Extending a lower bound as orbitals are added: one Na–Be σ bond and three empty orbitals of NaBe⁺ at 3.45 Å

NaBe⁺, with its nuclei 3.45 Å apart along z. We keep 2 electrons in 7 localized RHF/cc-pVTZ orbitals, and freeze the other 12. Filled in the mean field: 1 = σ(Na–Be). Empty: 2 = pz(Be), 3 = px(Be), 4 = py(Be), 5 = σ*(Na–Be), 6 = outer σ(Na–Be), 7 = outer hybrid(Be). Outer orbitals lie beyond the valence shells.

Let a_p and b_p remove an up and a down electron from orbital p, and E_pq = a_p†a_q + b_p†b_q. Then H = Σ h_pq E_pq + ½ Σ (pq|rs) (E_pq E_rs − δ_qr E_ps) is defined by these rounded integrals, with h_pq = h_qp and (pq|rs) = (qp|rs) = (rs|pq). Any others are set to zero. That can drop small repulsion integrals, apart from their mean field, which we add to h. With that and the rounding, this H is only a model of the active space. Energies are in millihartree.
h11 = −813, h22 = −662, h33 = −657, h44 = −657, h55 = −432, h66 = −198, h77 = −260, h12 = 22, h15 = 50, h16 = −48, h17 = −19, h25 = 57, h26 = −8, h27 = 41, h56 = 71, h57 = 4, h67 = 19
(11|11) = 343, (11|22) = 340, (11|33) = 338, (11|44) = 338, (11|55) = 201, (11|66) = 274, (11|77) = 297, (22|22) = 381, (22|33) = 334, (22|44) = 334, (22|55) = 185, (22|66) = 273, (22|77) = 300, (33|33) = 369, (33|44) = 330, (33|55) = 185, (33|66) = 270, (33|77) = 282, (44|44) = 369, (44|55) = 185, (44|66) = 270, (44|77) = 282, (55|55) = 198, (55|66) = 182, (55|77) = 184, (66|66) = 238, (66|77) = 238, (77|77) = 287
(12|12) = 72, (13|13) = 70, (14|14) = 70, (15|15) = 25, (16|16) = 37, (17|17) = 32, (23|23) = 21, (24|24) = 21, (26|26) = 17, (27|27) = 54, (34|34) = 20, (36|36) = 17, (37|37) = 18, (46|46) = 17, (47|47) = 18, (56|56) = 29, (67|67) = 10
(11|12) = −22, (11|15) = −50, (11|16) = 48, (11|17) = 19, (11|27) = −43, (11|56) = −72, (11|57) = −12, (22|12) = 13, (22|15) = −54, (22|16) = 50, (22|17) = 35, (22|27) = −20, (22|56) = −71, (22|57) = −13, (33|15) = −56, (33|16) = 55, (33|27) = −26, (33|56) = −71, (44|15) = −56, (44|16) = 55, (44|27) = −26, (44|56) = −71, (55|12) = −32, (55|17) = 12, (55|26) = 12, (55|27) = −31, (55|56) = −21, (66|12) = −16, (66|15) = −34, (66|16) = 40, (66|17) = 17, (66|27) = −31, (66|56) = −53, (77|12) = −33, (77|15) = −36, (77|16) = 24, (77|17) = 31, (77|25) = 10, (77|27) = −48, (77|56) = −58, (77|57) = −14
(12|17) = −18, (12|25) = −13, (12|27) = 53, (13|35) = −20, (13|36) = 14, (13|37) = −25, (14|45) = −20, (14|46) = 14, (14|47) = −25, (15|16) = −25, (15|56) = 18, (16|56) = −18, (17|27) = −21, (25|27) = −11, (27|56) = 14

We have numbered the empty orbitals roughly in order of falling occupation, from a preliminary diagonalization of the whole active space. We begin with orbitals 1 to 5, dropping every term of H that has another, and then bring back the others one at a time. H, E₀, the operators and the sums over orbitals always refer to the orbitals kept so far.

E₀ is the lowest energy of this finite-basis H for 2 electrons with total spin 0. ⟨H⟩ is linear in the moments γ_pq = ⟨E_pq⟩ and Γ(pq|rs) = ⟨E_pq E_rs⟩ − δ_qr γ_ps, the spin-free one- and two-electron reduced density matrices (RDMs). As H is real, we can take the state to be real, with γ_pq = γ_qp and Γ(pq|rs) = Γ(rs|pq) = Γ(qp|sr). Minimizing ⟨H⟩ over all values of the moments that meet a chosen set of necessary conditions is a semidefinite program, and gives a lower bound (the variational 2-RDM method, or bootstrap).

Our operators are the excitations E_pq, the triplet excitations M_pq = √6 b_p†a_q, the singlet pairs S_pq = b_q a_p + b_p a_q, the triplet pairs T_pq = √6 a_q a_p, the hole pairs S† and T†, and c_p = √2 a_p and c†. The square roots only clear fractions. Averaging a state over all directions of its spin leaves γ and Γ unchanged, so we always do so, for trial states too. Then γ and Γ determine the averages of our operators' products. Normal ordering gives
⟨M_pq†M_rs⟩ = 3δ_pr γ_qs − Γ(qp|rs) − 2Γ(qs|rp)
⟨S_pq†S_rs⟩ = Γ(pr|qs) + Γ(ps|qr)
⟨T_pq†T_rs⟩ = Γ(pr|qs) − Γ(ps|qr)

The N-representability conditions that we impose are:
- Sum rules, two for the number of electrons and one for the total spin: Σ γ_pp = 2, Σ_r Γ(pq|rr) = γ_pq and Σ_r Γ(pr|rq) = γ_pq.
- Box bounds: 0 ≤ γ_pp ≤ 2, 0 ≤ Γ(pp|qq) ≤ 4, and any other γ is within ±1 and Γ within ±2.
- ⟨A†A⟩ ≥ 0 for each single operator A above.
- The square O†O has ⟨O†O⟩ ≥ 0 for every real combination O of the operators in a chosen basis, so that their moment matrix ⟨A†B⟩ is positive semidefinite. It has a block for each type of operator, and the constant 1 counts as type E. Complete blocks give the P (S, T), Q (S†, T†) and G (E, M) conditions. With only two electrons, P alone would already be exact.

This H is small enough to diagonalize, so we do that first. To make a trial state, we take the main kets of the exact lowest state, and optimize and round their amplitudes. This trial state, which we don't normalize, gives an upper bound. In its kets, pq creates the singlet pair a_p†b_q† + a_q†b_p†, and pp creates a_p†b_p†.
ψ = 50|11⟩ − 9|22⟩ − 8|33⟩ − 8|44⟩ + 2|25⟩ − 2|55⟩ + |12⟩
Its energy is U ≈ −1320.789, and its correlation energy, counted from its first ket, is 38. The orbitals hold 1.84, 0.06, 0.05, 0.05 and 0.01 electrons, each rounded separately. By the gap we mean U minus the lower bound, and by a gain or loss a rise or fall of the lower bound. We also solve with complete blocks beforehand, and use that bound and E₀ to judge our progress and decide when to stop.

We start with the operators that come nearest to annihilating ψ, those whose ⟨A†A⟩ in ψ is under 0.5 times its average over all states with this number and spin:
Block E: all but the constant, E11, E21, E31, E41 and E51
Block M: all but M21, M31, M41 and M51
Block S: all but S11
Block S†: S11†, S12†, S13†, S14†, S15†
Block T†: T12†, T13†, T14†, T15†
Block c: all but c1
Block c†: c1†
The bound is then −1757.

At each step we look for single operators or small groups that would rule out the current minimizer, and shortlist them, mainly by cheap estimates that use ψ. We try each candidate by solving again, and keep the one that raises the bound most per operator. Those that we show or work through are picked afterwards: the winner, and a sample that favours large gains and violations. Choices are made before rounding, and ties or very near ties are broken arbitrarily. Gains, losses and computed bounds follow from the rounded gaps, so a very small gain or loss shows as zero. Moments, matrix entries, weights and other diagnostics are each rounded from unrounded values, so they can disagree in the last digits, or show as zero when small. Numbers are computed in floating point unless they are called proved. Proved bounds are rounded outwards, and the windows between them come from the printed numbers, as do percentages. By the minimizer we mean the optimal moments, taken near their analytic centre if they aren't unique.

The dual solution is a certificate: it writes ⟨H⟩ as the bound plus nonnegative terms, such as weighted squares. A term's slack is its value in ψ, so the slacks add up to the gap and show where the bound, or ψ, falls short. In a tight certificate, an operator's square can therefore have a large weight only if the operator nearly annihilates ψ. A certificate's split into squares isn't unique, so squares that we quote in different places can come from different splits. In tables, O combines the new operators, and perhaps some already in the basis, so that its square has a negative average at the minimizer.

Step 1. The gap is 436. We try 19 candidates, and show 9.
Slack in each block or other part of the certificate, leaving out any that rounds to zero: box bounds 410, single operators 9, E 5, M 3, S 7, S† 1, T† 1.
The off-diagonal moments that lower the minimizer's energy most, relative to ψ, are Γ(12|12) = −2 (−0.33 in ψ; coefficient 72 in ⟨H⟩, counting every term with this moment), Γ(13|13) = −2 (−0.29 in ψ; coefficient 70 in ⟨H⟩), Γ(14|14) = −2 (−0.29 in ψ; coefficient 70 in ⟨H⟩) and Γ(15|15) = −2 (−0.07 in ψ; coefficient 25 in ⟨H⟩).
add | O | ⟨O†O⟩ | in ψ | gain
E21 | E12 + 0.6 E21 | −1.7 | 0.33 | 116
E31 | E13 + 0.6 E31 | −1.7 | 0.36 | 117
M21 | M12 − 0.6 M21 | −5.0 | 1.0 | 127
M41 | M14 − 0.6 M41 | −5.0 | 1.1 | 126
M51 | M15 − 0.6 M51 | −5.0 | 1.7 | 49
S11 | S11 + S22 + S33 | −12 | 1.6 | 435
S22† | S11† + 0.6 S22† | −3.4 | 0.92 | 124
S22†, S33† | S11† + 0.5 S22† + 0.5 S33† | −6.0 | 1.1 | 246
S22†, S44† | S11† + 0.5 S22† + 0.5 S44† | −6.0 | 1.1 | 246
We keep S11, which takes a singlet pair from σ(Na–Be).

With 1 operator added, the gap is 0.607. We stop here, and accept this gap against the 0.578 that complete blocks would leave. We try removing each operator in turn, and drop 43 that add little. We keep these, with a gap of 0.635:
Block E: E13, E14, E23, E24, E32, E35, E42, E45
Block M: M11, M12, M15, M22, M25, M52, M55
Block S: all but S34, S35 and S45

The sum-of-squares certificate for the conditions that we chose, rounded to rational numbers and verified in exact arithmetic, proves E₀ ≥ −1321.425.

With the trial state, we have proved −1321.425 ≤ E₀ ≤ −1320.789, a window of 0.636, or 1.7% of ψ's correlation energy. Our earlier diagonalization gave E₀ ≈ −1321.367, so the lower bound is off by 0.058 and the upper by 0.578.

Now bring back orbital 6, outer σ(Na–Be). That can lower E₀, so the last lower bound need not hold.

As before, we first diagonalize H, solve with complete blocks, and make a trial state:
ψ = 200|11⟩ − 37|22⟩ − 34|33⟩ − 34|44⟩ − 9|55⟩ + 7|12⟩ + 6|25⟩ + 6|56⟩ − 5|15⟩ − 5|66⟩ + 2|16⟩
Its energy is U ≈ −1323.442, and its correlation energy, counted from its first ket, is 40. The orbitals hold 1.82, 0.07, 0.05, 0.05, 0.01 and 0.00 electrons.

With the basis that we have, the bound is −2919.

No operator in the basis acts on the new orbital yet. So for as long as box bounds account for over 30% of the gap, we try whole classes of operators that do, and keep the class that gains most per operator if it closes at least a fifth of the gap. The gap is 1596.
Slack by part: box bounds 1594, single operators 1, M 1.
Terms with most slack, taking at most one from each block: 100(2 + Γ(55|56)) has 200; 82(2 − Γ(16|55)) has 164.
Off the diagonal, the energy is lowered most by Γ(11|56) = 2 (0.00 in ψ; coefficient −144 in ⟨H⟩), Γ(16|33) = −2 (0.00 in ψ; coefficient 110 in ⟨H⟩) and Γ(16|44) = −2 (0.00 in ψ; coefficient 110 in ⟨H⟩).
add | gain
E16, E26, E36, E46, E56 | 120
E16, E26, E36, E46, E56, E61, E62, E63, E64, E65, E66 | 659
E61, E62, E63, E64, E65 | 116
M16, M26, M36, M46, M56 | 514
M16, M26, M36, M46, M56, M61, M62, M63, M64, M65, M66 | 1470
M61, M62, M63, M64, M65 | 593
S16, S26, S36, S46, S56, S66 | 1100
S16†, S26†, S36†, S46†, S56†, S66† | 69
T16, T26, T36, T46, T56 | 0
T16†, T26†, T36†, T46†, T56† | 0
We keep S16, S26, S36, S46, S56 and S66.

The gap is 496.
Slack by part: box bounds 496.
Terms with most slack: 118(2 + Γ(15|56)) has 236; 48(2 + Γ(11|56)) has 96.
Off the diagonal, the energy is lowered most by Γ(16|22) = −2 (0.00 in ψ; coefficient 100 in ⟨H⟩), Γ(15|33) = 1.00 (0.00 in ψ; coefficient −112 in ⟨H⟩) and Γ(15|44) = 1.00 (0.00 in ψ; coefficient −112 in ⟨H⟩).
add | gain
E16, E26, E36, E46, E56 | 79
E16, E26, E36, E46, E56, E61, E62, E63, E64, E65, E66 | 79
E61, E62, E63, E64, E65 | 67
M16, M26, M36, M46, M56 | 492
M16, M26, M36, M46, M56, M61, M62, M63, M64, M65, M66 | 495
M61, M62, M63, M64, M65 | 391
S16†, S26†, S36†, S46†, S56†, S66† | 0
T16, T26, T36, T46, T56 | 80
T16†, T26†, T36†, T46†, T56† | 27
We keep M16, M26, M36, M46 and M56.

If a square averages to −v at the minimizer, forcing it up to zero should raise the bound by about kv²/2, where k is its stiffness. A new operator often gains more than that, since it allows other squares too. One extra solve gives the stiffness of every square: 1/k = gᵀ(∇²Φ)⁻¹g, where g is the gradient of that average with respect to the independent moments, and Φ = −μ Σ log det is the interior-point solver's barrier, summed over the blocks and scalar inequalities, at the central path's point with μ = gap/200. These estimates can be a poor guide, so we leave them out at steps where box bounds account for much of the gap, and out of a step's table, or its set of worked examples, if that has an estimate far above the gap.

Step 1. The gap is 4.32. We try 21 candidates, and show 12.
Slack by part: E 0.55, M 2.22, S 1.55.
Terms with most slack: the square of S56 − 0.88 S66 + 0.47 S25 + 0.23 S16 + … with weight 54 has 1.6; the square of M16 − 0.72 M55 − 0.63 M11 − 0.59 M56 + … with weight 53 has 1.2.
(a) The minimizer has γ25 = −0.032 (−0.014 in ψ; coefficient 114 in ⟨H⟩) and Γ(15|16) = 0.12 (0.05 in ψ; coefficient −50 in ⟨H⟩). For A = M15, B = M16, C = M12 and D = M61,
⟨A†A⟩ = 3γ55 − 2Γ(11|55) − Γ(15|51) = 0.074
⟨A†B⟩ = 3γ56 − 2Γ(11|56) − Γ(15|61) = 0.007, ⟨B†B⟩ = 3γ66 − 2Γ(11|66) − Γ(16|61) = 0.045
⟨A†C⟩ = 3γ25 − 2Γ(11|25) − Γ(12|51) = −0.095, ⟨B†C⟩ = 3γ26 − 2Γ(11|26) − Γ(12|61) = 0.013, ⟨C†C⟩ = 3γ22 − 2Γ(11|22) − Γ(12|21) = 0.19
⟨A†D⟩ = −3Γ(15|16) = −0.36, ⟨B†D⟩ = −3Γ(16|16) = 0.32, ⟨C†D⟩ = −3Γ(12|16) = −0.04, ⟨D†D⟩ = 3γ11 − 2Γ(11|66) − Γ(16|61) = 5.33
So O = A − 0.8B + 0.5C + 0.1D has ⟨O†O⟩ = −0.040, against 0.051 in ψ.
Adding M61 would give the enlarged matrix the lowest eigenvalue −0.041, whose eigenvector's square has stiffness 1400, which suggests a gain of 1.2. It gains 1.51.
(b) The minimizer has Γ(16|25) = −0.07 (0.00 in ψ; coefficient 0 in ⟨H⟩), Γ(15|26) = 0.06 (0.00 in ψ; coefficient 0 in ⟨H⟩), Γ(11|22) = 0.00, Γ(12|21) = 0.00, Γ(55|66) = 0.01 and Γ(56|65) = 0.01. For O = T12 − T56,
⟨O†O⟩ = [Γ(11|22) − Γ(12|21)] + [Γ(55|66) − Γ(56|65)] − 2[Γ(15|26) − Γ(16|25)] = 0.00 + 0.00 − 0.26 = −0.26, against 0 in ψ.
Adding T12 and T56 would give eigenvalue −0.13 and stiffness 88, so we expect 0.74. They gain 0.77.
(c) The minimizer has Γ(16|55) = 0.06 (0.00 in ψ; coefficient 0 in ⟨H⟩), Γ(15|56) = −0.06 (0.00 in ψ; coefficient 36 in ⟨H⟩), Γ(11|55) = 0.00 and Γ(15|51) = 0.00. For O = T15 + T56,
⟨O†O⟩ = [Γ(11|55) − Γ(15|51)] + [Γ(55|66) − Γ(56|65)] + 2[Γ(15|56) − Γ(16|55)] = 0.00 + 0.00 − 0.24 = −0.24, against 0 in ψ.
Adding T15 and T56 would give eigenvalue −0.12 and stiffness 170, so we expect 1.2. They gain 2.98.
Gains from other candidates: E41 → 0.88; M21 → 0.14; M33 → 0.08; M51 → 1.48; M51, M61 and M65 → 4.01; M62 → 1.39; M65 → 1.75; M66 → 2.22; S45 → 0.00.
We keep M66, which flips the spin in outer σ(Na–Be).

Step 2. The gap is 2.101. We try 20 candidates, and show 9.
Slack by part: E 0.19, M 1.44, S 0.47.
Terms with most slack: the square of M16 − 0.65 M56 − 0.54 M55 − 0.42 M11 + … with weight 50 has 1.0; the square of S66 − 0.82 S56 − 0.4 S16 + 0.33 S12 + … with weight 60 has 0.5.
add | lowest eigenvector of the enlarged matrix | eigenvalue −v | eigenvector's square in ψ | k | kv²/2 | gain
E31 | 0.8 E13 − 0.5 E23 + 0.4 E32 + 0.1 E31 + … | −0.0075 | 0.0016 | 2100 | 0.059 | 0.249
M21 | 0.6 M12 + 0.5 M15 − 0.3 M55 − 0.09 M21 + … | −0.0078 | 0.0025 | 3500 | 0.11 | 0.588
M51, M61 | 0.7 M16 − 0.6 M15 − 0.3 M25 − 0.1 M12 + … | −0.031 | 0.0092 | 2200 | 1.1 | 1.530
M51, M61, M62 | 0.7 M15 − 0.4 M16 + 0.4 M25 − 0.3 M62 + … | −0.047 | 0.012 | 940 | 1.0 | 1.896
M61 | 0.6 M16 − 0.6 M15 − 0.4 M25 − 0.06 M61 + … | −0.019 | 0.021 | 4300 | 0.78 | 0.631
M62 | 0.6 M15 + 0.5 M25 − 0.3 M26 − 0.3 M62 + … | −0.029 | 0.023 | 1000 | 0.42 | 0.564
T12, T15, T56 | 0.7 T56 − 0.6 T12 + 0.3 T15 | −0.13 | 0 | 140 | 1.2 | 1.471
T12, T56 | 0.7 T12 − 0.7 T56 | −0.12 | 0 | 150 | 1.1 | 0.654
T15, T56 | 0.7 T15 + 0.7 T56 | −0.058 | 0 | 330 | 0.56 | 1.459
We keep M51 and M61. To see why M16 and M61 go together, note that M16|66⟩ = −M61|11⟩. These kets have amplitudes −5 and 200 in ψ, so they cancel in M16 − 0.025 M61. Its square averages to 0.0049 in ψ, against 0.0083 for M16 alone.

Step 3. The gap is 0.571. We try 20 candidates, and show 8.
Terms with most slack: the square of M16 − 0.44 M15 − 0.22 M25 − 0.22 M56 + … with weight 70 has 0.19; the square of S26 − 0.82 S25 − 0.69 S56 + 0.62 S12 + … with weight 38 has 0.11.
(a) The minimizer has Γ(11|26) = 0.007 (0.001 in ψ; coefficient 0 in ⟨H⟩) and Γ(12|15) = 0.083 (0.054 in ψ; coefficient 0 in ⟨H⟩). For A = M12, B = M16, C = M21 and D = M51,
⟨A†A⟩ = 3γ22 − 2Γ(11|22) − Γ(12|21) = 0.2118
⟨A†B⟩ = 3γ26 − 2Γ(11|26) − Γ(12|61) = 0.0093, ⟨B†B⟩ = 3γ66 − 2Γ(11|66) − Γ(16|61) = 0.0146
⟨A†C⟩ = −3Γ(12|12) = 1.0337, ⟨B†C⟩ = −3Γ(12|16) = 0.0436, ⟨C†C⟩ = 3γ11 − 2Γ(11|22) − Γ(12|21) = 5.408
⟨A†D⟩ = −3Γ(12|15) = −0.249, ⟨B†D⟩ = −3Γ(15|16) = −0.167, ⟨C†D⟩ = −2Γ(11|25) − Γ(12|51) = 0.012, ⟨D†D⟩ = 3γ11 − 2Γ(11|55) − Γ(15|51) = 5.41
So O = A + 0.6B − 0.2C + 0.07D has ⟨O†O⟩ = −0.0021, against 0.0051 in ψ.
Adding M21 would give eigenvalue −0.013 and stiffness 1900, so we expect 0.16. It gains 0.425.
(b) The minimizer has Γ(44|56) = 0.0033 (0.0000 in ψ; coefficient −142 in ⟨H⟩). For A = S45 and B = S46,
⟨A†A⟩ = Γ(44|55) + Γ(45|54) = 0
⟨A†B⟩ = Γ(44|56) + Γ(45|64) = 0.0015, ⟨B†B⟩ = Γ(44|66) + Γ(46|64) = 0.0005
So O = A − 0.9B has ⟨O†O⟩ = −0.0023, against 0 in ψ.
Adding S45 would give eigenvalue −0.0015 and stiffness 0.0016, so we expect less than 0.001. It gains 0.000.
(c) The minimizer has Γ(16|25) = −0.023 (0.002 in ψ; coefficient 0 in ⟨H⟩), Γ(15|26) = 0.025 (0.002 in ψ; coefficient 0 in ⟨H⟩), Γ(11|22) = 0.00, Γ(12|21) = 0.00, Γ(55|66) = 0.00 and Γ(56|65) = 0.00. For O = T12 − T56,
⟨O†O⟩ = [Γ(11|22) − Γ(12|21)] + [Γ(55|66) − Γ(56|65)] − 2[Γ(15|26) − Γ(16|25)] = 0.000 + 0.000 − 0.096 = −0.096, against 0 in ψ.
Adding T12 and T56 would give eigenvalue −0.049 and stiffness 250, so we expect 0.30. They gain 0.288.
Gains from other candidates: E31 → 0.062; M62 → 0.366; M65 → 0.386; S35 → 0.000; T15 and T56 → 0.497.
We keep M21, which moves an electron from σ(Na–Be) to pz(Be) and flips its spin. Note that M12|22⟩ = −M21|11⟩. These kets have amplitudes −37 and 200 in ψ, so they cancel in M12 − 0.18 M21. Its square averages to 0.0052 in ψ, against 0.19 for M12 alone. The new certificate has M21 in the square of M66 + 0.91 M55 − 0.81 M12 + 0.15 M21 + …, with weight 60, and its cross terms with M21 supply 44 of the coefficient 72 of Γ(12|12) in ⟨H⟩.

With 15 operators added, the gap is 0.146. We stop here, and accept this gap against the 0.046 that complete blocks would leave. We try removing each operator in turn, and drop 10 that add little. We keep these, with a gap of 0.146:
Block M: M11, M12, M15, M16, M21, M22, M25, M26, M51, M52, M55, M56, M61, M66
Block S: all but S34, S35 and S45

The sum-of-squares certificate for the conditions that we chose, rounded to rational numbers and verified in exact arithmetic, proves E₀ ≥ −1323.588.

With the trial state, we have proved −1323.588 ≤ E₀ ≤ −1323.442, a window of 0.146, or 0.37% of ψ's correlation energy. Our earlier diagonalization gave E₀ ≈ −1323.488, so the lower bound is off by 0.100 and the upper by 0.046.

Now bring back orbital 7, outer hybrid(Be).

As before, we first diagonalize H, solve with complete blocks, and make a trial state:
ψ = 200|11⟩ − 37|22⟩ − 33|33⟩ − 33|44⟩ − 9|55⟩ + 7|25⟩ + 6|27⟩ + 6|56⟩ + 5|12⟩ − 5|15⟩ − 5|66⟩ − 3|77⟩
Its energy is U ≈ −1324.553, and its correlation energy, counted from its first ket, is 42. The orbitals hold 1.82, 0.07, 0.05, 0.05, 0.01, 0.00 and 0.00 electrons.

With the basis that we have, the bound is −3926.

The gap is 2601.
Terms with most slack: 106(2 + Γ(12|27)) has 212; 106(2 + Γ(12|72)) has 212.
Off the diagonal, the energy is lowered most by Γ(12|27) = −2 (0.00 in ψ; coefficient 106 in ⟨H⟩), Γ(12|72) = −2 (0.00 in ψ; coefficient 106 in ⟨H⟩), Γ(27|77) = 2 (0.00 in ψ; coefficient −96 in ⟨H⟩) and Γ(11|27) = 2 (0.00 in ψ; coefficient −86 in ⟨H⟩).
add | gain
E17, E27, E37, E47, E57, E67 | 196
E17, E27, E37, E47, E57, E67, E71, E72, E73, E74, E75, E76, E77 | 788
E71, E72, E73, E74, E75, E76 | 165
M17, M27, M37, M47, M57, M67 | 1407
M17, M27, M37, M47, M57, M67, M71, M72, M73, M74, M75, M76, M77 | 2395
M71, M72, M73, M74, M75, M76 | 1152
S17, S27, S37, S47, S57, S67, S77 | 1949
S17†, S27†, S37†, S47†, S57†, S67†, S77† | 207
T17, T27, T37, T47, T57, T67 | 116
T17†, T27†, T37†, T47†, T57†, T67† | 45
We keep S17, S27, S37, S47, S57, S67 and S77.

The gap is 652.
Terms with most slack: 70(2 − Γ(17|22)) has 140; 34(2 − Γ(16|77)) has 68.
Off the diagonal, the energy is lowered most by Γ(12|27) = −2.00 (0.00 in ψ; coefficient 106 in ⟨H⟩), Γ(33|56) = 1.00 (0.00 in ψ; coefficient −142 in ⟨H⟩), Γ(44|56) = 1.00 (0.00 in ψ; coefficient −142 in ⟨H⟩) and Γ(12|77) = 2 (0.00 in ψ; coefficient −66 in ⟨H⟩).
add | gain
E17, E27, E37, E47, E57, E67 | 207
E17, E27, E37, E47, E57, E67, E71, E72, E73, E74, E75, E76, E77 | 215
E71, E72, E73, E74, E75, E76 | 187
M17, M27, M37, M47, M57, M67 | 595
M17, M27, M37, M47, M57, M67, M71, M72, M73, M74, M75, M76, M77 | 652
M71, M72, M73, M74, M75, M76 | 528
S17†, S27†, S37†, S47†, S57†, S67†, S77† | 0
T17, T27, T37, T47, T57, T67 | 208
T17†, T27†, T37†, T47†, T57†, T67† | 47
We keep M17, M27, M37, M47, M57 and M67.

The gap is 57.2.
Slack by part: box bounds 56, M 1.
Terms with most slack: 14(2 − Γ(26|57)) has 29; 14(2 + Γ(27|56)) has 27.
Off the diagonal, the energy is lowered most by Γ(27|56) = −2 (0.00 in ψ; coefficient 28 in ⟨H⟩).
add | gain
E17, E27, E37, E47, E57, E67 | 0.0
E17, E27, E37, E47, E57, E67, E71, E72, E73, E74, E75, E76, E77 | 0.1
E71, E72, E73, E74, E75, E76 | 0.0
M71, M72, M73, M74, M75, M76 | 56.7
M71, M72, M73, M74, M75, M76, M77 | 56.8
S17†, S27†, S37†, S47†, S57†, S67†, S77† | 0.0
T17, T27, T37, T47, T57, T67 | 0.4
T17†, T27†, T37†, T47†, T57†, T67† | 0.0
We keep M71, M72, M73, M74, M75 and M76.

With 19 operators added, the gap is 0.503. We stop here, and accept this gap against the 0.208 that complete blocks would leave. We try removing each operator in turn, and drop M37, M47, M73 and M74, which add little. The gap is then 0.503.

The sum-of-squares certificate for the conditions that we chose, rounded to rational numbers and verified in exact arithmetic, proves E₀ ≥ −1325.057. These are some of its main squares:
weight | operator | slack
157 | S56 − 0.5 S15 + 0.28 S55 + 0.23 S17 + … | 0.001
116 | M16 − 0.52 M55 − 0.32 M66 − 0.18 M56 + … | 0.13
97 | S55 + 0.6 S15 − 0.17 S27 + 0.09 S67 + … | 0.001
93 | S33 + 0.19 S11 + 0.09 S77 + 0.08 S22 + … | 0.001
46 | M66 − 0.81 M12 + 0.8 M22 + 0.74 M55 + … | 0.05
The operator S55 + 2 S56 takes an electron from the combination of orbitals φ5 + 2φ6 (where φ_p is orbital p), which holds only 0.001 electrons. So its square averages to only 0.00082 in ψ, against 0.0074 for S55 alone.
Since M16 takes an electron from the nearly empty outer σ(Na–Be), it nearly annihilates ψ, and its square averages to only 0.0083 there.
Since S55 takes an electron from the nearly empty σ*(Na–Be), it nearly annihilates ψ, and its square averages to only 0.0074 there.

With the trial state, we have proved −1325.057 ≤ E₀ ≤ −1324.552, a window of 0.505, or 1.2% of ψ's correlation energy. Our earlier diagonalization gave E₀ ≈ −1324.761, so the lower bound is off by 0.296 and the upper by 0.209.

Here is a summary, with the gaps that complete blocks would leave, alone and with the T1 and T2 conditions (⟨O†O + OO†⟩ ≥ 0 for every cubic O):
orbitals | operators kept | gap | with P, Q and G | with T1 and T2 too
5 | 27 | 0.635 | 0.578 | 0.578
6 | 32 | 0.146 | 0.046 | 0.046
7 | 47 | 0.503 | 0.208 | 0.208